Rotating before bounding: the XY model in a field on a triangle

Each site has a spin ½ with Pauli matrices X, Y, Z, and a string is a product of these. Enclose the lowest eigenvalue E₀ of
  (a) H = −X₁X₂ − X₁X₃ − X₂X₃ − 3Y₁Y₂ − 3Y₁Y₃ − 3Y₂Y₃ − 2X₁ − 2X₂ − 2X₃
  (b) H = −X₁X₂ − X₁X₃ − X₂X₃ − 3Y₁Y₂ − 3Y₁Y₃ − 3Y₂Y₃ − X₁ − X₂ − X₃
  (c) H = −X₁X₂ − X₁X₃ − X₂X₃ − 2Y₁Y₂ − 3Y₁Y₃ − 2Y₂Y₃ − 2X₁ − 4X₂ − 2X₃

Bounds, including intermediate ones, are rounded outwards (lower ones down, upper ones up). Percentages come from the rounded numbers as printed.

(a) A sum Σ aP of mutually anticommuting strings squares to Σ a², so it is at least −√(Σ a²). Splitting the terms into such groups,
  −2X₁ − 3Y₁Y₂ ≥ −√(4 + 9) = −√13
  −2X₂ − 3Y₂Y₃ ≥ −√(4 + 9) = −√13
  −2X₃ − 3Y₁Y₃ ≥ −√(4 + 9) = −√13
  −X₁X₂ − X₁X₃ − X₂X₃ ≥ −3 (term by term)
and E₀ ≥ −3 − 3√13 ≥ −13.8167.

A unitary U = exp(iθG/2) keeps the spectrum but changes this bound, so G and θ can be chosen to improve it. A string P that anticommutes with G becomes U†PU = cP + i·sPG, where c = cos θ and s = sin θ. G = Z₁Y₂X₃ with c = 0.96, s = 0.28 sends
  −X₁X₃ → −0.96X₁X₃ − 0.28Y₁Y₂, −X₂X₃ → −0.96X₂X₃ + 0.28Z₁Z₂, −3Y₁Y₂ → −2.88Y₁Y₂ + 0.84X₁X₃, −3Y₂Y₃ → −2.88Y₂Y₃ − 0.84Z₁Z₃, −2X₁ → −1.92X₁ − 0.56Y₁Y₂X₃, −2X₂ → −1.92X₂ + 0.56Z₁Z₂X₃
and gives H′ = −X₁X₂ − 0.12X₁X₃ − 3.16Y₁Y₂ − 0.96X₂X₃ + 0.28Z₁Z₂ − 3Y₁Y₃ − 2.88Y₂Y₃ − 0.84Z₁Z₃ − 1.92X₁ − 0.56Y₁Y₂X₃ − 1.92X₂ + 0.56Z₁Z₂X₃ − 2X₃.

Grouping again,
  −1.92X₁ − 3.16Y₁Y₂ − 0.84Z₁Z₃ ≥ −3.792
  −1.92X₂ − 0.56Y₁Y₂X₃ − 2.88Y₂Y₃ ≥ −3.507
  −X₁X₂ ≥ −1
  0.28Z₁Z₂ − 0.12X₁X₃ ≥ −0.305
  −2X₃ − 3Y₁Y₃ ≥ −3.606
  −0.96X₂X₃ + 0.56Z₁Z₂X₃ ≥ −1.112
so E₀ ≥ −13.322.

For an upper bound, use the original H and take the state (unnormalized, with Z = 1 on ↑):
  |↑↑↓⟩ + |↑↓↑⟩ + |↑↓↓⟩ + |↓↑↑⟩ + |↓↑↓⟩ + |↓↓↑⟩ on sites 1, 2 and 3, with ⟨X₁⟩ = ⟨X₂⟩ = ⟨X₃⟩ = ⟨X₁X₂⟩ = ⟨X₁X₃⟩ = ⟨Y₁Y₂⟩ = ⟨Y₁Y₃⟩ = ⟨X₂X₃⟩ = ⟨Y₂Y₃⟩ = 2/3
This gives ⟨H⟩ = −2/3 − 2/3 − 2/3 − 3·(2/3) − 3·(2/3) − 3·(2/3) − 2·(2/3) − 2·(2/3) − 2·(2/3) = −12.

Hence −13.322 ≤ E₀ ≤ −12, a gap of 11% of the trial energy's depth below the spectrum's mean (at 0). Numerically (uncertified) E₀ ≈ −12.0000, so the lower bound has all of the slack.

(b) Grouping the terms,
  −3Y₁Y₂ − X₂X₃ ≥ −√(9 + 1) = −√10
  −X₃ − 3Y₁Y₃ ≥ −√(1 + 9) = −√10
  −X₁X₃ − 3Y₂Y₃ ≥ −√(1 + 9) = −√10
  −X₁ − X₂ − X₁X₂ ≥ −3 (term by term)
and E₀ ≥ −3 − 3√10 ≥ −12.4869.

G = Z₁Y₂ with c = 0.96, s = 0.28 sends
  −X₁X₃ → −0.96X₁X₃ − 0.28Y₁Y₂X₃, −X₂X₃ → −0.96X₂X₃ + 0.28Z₁Z₂X₃, −3Y₁Y₂ → −2.88Y₁Y₂ + 0.84X₁, −3Y₁Y₃ → −2.88Y₁Y₃ + 0.84X₁Y₂Y₃, −X₁ → −0.96X₁ − 0.28Y₁Y₂, −X₂ → −0.96X₂ + 0.28Z₁Z₂
and gives H′ = −X₁X₂ − 0.96X₁X₃ − 0.28Y₁Y₂X₃ − 0.96X₂X₃ + 0.28Z₁Z₂X₃ − 3.16Y₁Y₂ − 0.12X₁ − 2.88Y₁Y₃ + 0.84X₁Y₂Y₃ − 3Y₂Y₃ − 0.96X₂ + 0.28Z₁Z₂ − X₃.

Grouping again,
  −0.12X₁ + 0.28Z₁Z₂ ≥ −0.305
  −0.96X₂ − 3.16Y₁Y₂ + 0.84X₁Y₂Y₃ ≥ −3.408
  −X₁X₂ − 3Y₂Y₃ ≥ −3.163
  −X₃ ≥ −1
  −0.96X₁X₃ + 0.28Z₁Z₂X₃ ≥ −1
  −0.96X₂X₃ − 0.28Y₁Y₂X₃ − 2.88Y₁Y₃ ≥ −3.049
so E₀ ≥ −11.925.

For an upper bound, use the original H and take the state:
  |↑↑↑⟩ − 3|↑↑↓⟩ − 3|↑↓↑⟩ − 3|↑↓↓⟩ − 3|↓↑↑⟩ − 3|↓↑↓⟩ − 3|↓↓↑⟩ + |↓↓↓⟩ on sites 1, 2 and 3, with ⟨X₁⟩ = ⟨X₂⟩ = ⟨X₃⟩ = ⟨X₁X₂⟩ = ⟨X₁X₃⟩ = ⟨X₂X₃⟩ = 3/7, ⟨Y₁Y₂⟩ = ⟨Y₁Y₃⟩ = ⟨Y₂Y₃⟩ = 6/7
This gives ⟨H⟩ = −3/7 − 3/7 − 3/7 − 3·(6/7) − 3·(6/7) − 3·(6/7) − 3/7 − 3/7 − 3/7 = −72/7 ≤ −10.2857.

Hence −11.925 ≤ E₀ ≤ −10.2857, a gap of 16% of the trial energy's depth below the spectrum's mean (at 0). Numerically E₀ ≈ −10.2915, so the lower bound has over 99% of the slack.

(c) Grouping the terms,
  −2X₁ − 2Y₁Y₂ ≥ −√(4 + 4) = −2√2
  −4X₂ − 2Y₂Y₃ ≥ −√(16 + 4) = −2√5
  −2X₃ − 3Y₁Y₃ ≥ −√(4 + 9) = −√13
  −X₁X₂ − X₁X₃ − X₂X₃ ≥ −3 (term by term)
and E₀ ≥ −3 − 2√2 − 2√5 − √13 ≥ −13.9062.

G = Y₁Z₃ with c = 0.6, s = −0.8 sends
  −X₁X₂ → −0.6X₁X₂ − 0.8Z₁X₂Z₃, −X₂X₃ → −0.6X₂X₃ + 0.8Y₁X₂Y₃, −3Y₁Y₃ → −1.8Y₁Y₃ − 2.4X₃, −2Y₂Y₃ → −1.2Y₂Y₃ − 1.6Y₁Y₂X₃, −2X₁ → −1.2X₁ − 1.6Z₁Z₃, −2X₃ → −1.2X₃ + 1.6Y₁Y₃
and gives H′ = −0.6X₁X₂ − 0.8Z₁X₂Z₃ − X₁X₃ − 0.6X₂X₃ + 0.8Y₁X₂Y₃ − 2Y₁Y₂ − 0.2Y₁Y₃ − 3.6X₃ − 1.2Y₂Y₃ − 1.6Y₁Y₂X₃ − 1.2X₁ − 1.6Z₁Z₃ − 4X₂.

Grouping again,
  −1.2X₁ − 1.6Y₁Y₂X₃ − 0.8Z₁X₂Z₃ ≥ −2.155
  −4X₂ − 2Y₁Y₂ ≥ −4.473
  −0.6X₁X₂ − 0.2Y₁Y₃ ≥ −0.633
  −3.6X₃ − 1.6Z₁Z₃ − 1.2Y₂Y₃ ≥ −4.119
  −X₁X₃ ≥ −1
  −0.6X₂X₃ + 0.8Y₁X₂Y₃ ≥ −1
so E₀ ≥ −13.38.

For an upper bound, use the original H and take the state:
  2|↑↑↑⟩ + 6|↑↑↓⟩ + 5|↑↓↑⟩ + 6|↑↓↓⟩ + 6|↓↑↑⟩ + 5|↓↑↓⟩ + 6|↓↓↑⟩ + 2|↓↓↓⟩ on sites 1, 2 and 3, with ⟨X₁⟩ = ⟨X₃⟩ = ⟨X₁X₂⟩ = ⟨X₂X₃⟩ = 84/101, ⟨X₂⟩ = ⟨X₁X₃⟩ = 92/101, ⟨Y₁Y₂⟩ = ⟨Y₂Y₃⟩ = 36/101, ⟨Y₁Y₃⟩ = 52/101
This gives ⟨H⟩ = −84/101 − 92/101 − 84/101 − 2·(36/101) − 3·(52/101) − 2·(36/101) − 2·(84/101) − 4·(92/101) − 2·(84/101) = −1264/101 ≤ −12.5148.

Hence −13.38 ≤ E₀ ≤ −12.5148, a gap of 6.9% of the trial energy's depth below the spectrum's mean (at 0). Numerically E₀ ≈ −12.5228, so the lower bound has over 99% of the slack.